Two proposed lower bounds for 4 electrons (2 up, 2 down) in a 3D trap

In the 3D continuum and in oscillator units, 4 electrons (2 up, 2 down) have H = Σ (pᵢ² + rᵢ²)/2 + Σ 6/rᵢⱼ, with six pairs. E is the lowest energy.
Test these claims.
(a) Add a neutralizing ball of radius 3.2. The field's energy is positive, so Σ 1/rᵢⱼ ≥ 0.9·4²/3.2 − Σ rᵢⱼ²/(2·3.2³), and E ≥ 3/2 + (13/2)·√(1 − 24/3.2³) + 86.4/3.2.
(b) The ground state without repulsion, at 8, has a mean rᵢⱼ² of 13/3. By Jensen's inequality E ≥ 8 + 36/√(13/3).

Final and intermediate bounds are rounded outwards (lower ones down, upper ones up), with their coefficients rounded in the safe direction. The gap comes from the printed bounds.

1. A determinant. Fill the unit oscillator's orbitals, labelled by Cartesian quanta: (0,0,0) (1,0,0) for spin up; (0,0,0) (0,1,0) for spin down. The pair distribution follows from the form factors ⟨a|e^(ik·r)|b⟩, quoted without e^(−x/2), where x = k²/2. Each mode contributes the Laguerre polynomial Lₙ(y) on the diagonal, and the squared modulus (m!/n!)y^(n−m)[Lₘ^(n−m)(y)]² between m < n quanta, with y half the square of that component of k. The squared form factors between different orbitals average to x/3 for (0,0,0)(1,0,0), (0,0,0)(0,1,0).
Averaged over directions, the square of the diagonal form factors' sum is 16 − 16x/3 + 8x²/15.
Exchange removes the sum of all squared moduli, 2 + x²/5 (spin up) and 2 + x²/5 (spin down).
Halving the rest, Σ⟨e^(ik·rᵢⱼ)⟩ = (6 − 8x/3 + x²/15)e^(−x). By Fourier transformation, xʲe^(−x) adds to ⟨rˢ⟩ the Gaussian's value times (−s/2)(1 − s/2)…(j − 1 − s/2).
In Σ⟨1/rᵢⱼ⟩ the powers of x count as 1, 1/2, 3/4 times √(2/π), which gives (6 − 4/3 + 0.05)·√(2/π) ≤ 3.7634.
No particle can lose a quantum, so the centre of mass is in its ground state, and the relative motion has the oscillator energy 2 + 9/2 = 13/2, half of it kinetic.

2. The upper bound. Stretching only the relative coordinates by t gives ⟨H⟩ ≤ 3/2 + 13/(4t²) + 13t²/4 + 22.581/t. At t = 1.6, E ≤ 25.21.

3. A bound that holds. 1/r is convex in r², so 1/r ≥ 3/(2d) − r²/(2d³) for any d > 0, which leaves a solvable oscillator. The sum of rᵢⱼ² is the particle number times the sum of squared distances from the centre of mass, so only the relative modes soften, to a frequency Ω. Here Ω² = 1 − 24/d³ and the constant is 54/d. Filling shells, the relative modes give at least (13/2)Ω. At and near the optimized d:
d = 3.1: Ω = √(1 − 24/3.1³) ≥ 0.4408 and E ≥ 3/2 + (13/2)·0.4408 + 54/3.1 ≥ 21.78
d = 3.9: Ω = √(1 − 24/3.9³) ≥ 0.7716 and E ≥ 3/2 + (13/2)·0.7716 + 54/3.9 ≥ 20.36

4. The claims.
(a) comes to 31.86 (rounded down), and is false: the trial state lies at least 6.65 below it. The field's energy includes each electron's own, which has to be made finite by smearing and then subtracted. With balls, that takes off at least 0.9·4^(4/3)/3.2.
(b) comes to 25.29 (rounded down), and is false: the trial state lies at least 0.08 below it. Jensen's inequality needs the mean rᵢⱼ² of the interacting state, which is free to expand.

Result: 21.78 ≤ E ≤ 25.21. The gap is 19.9% of the trial energy's rise above the free level, 25.21 − 8 = 17.21.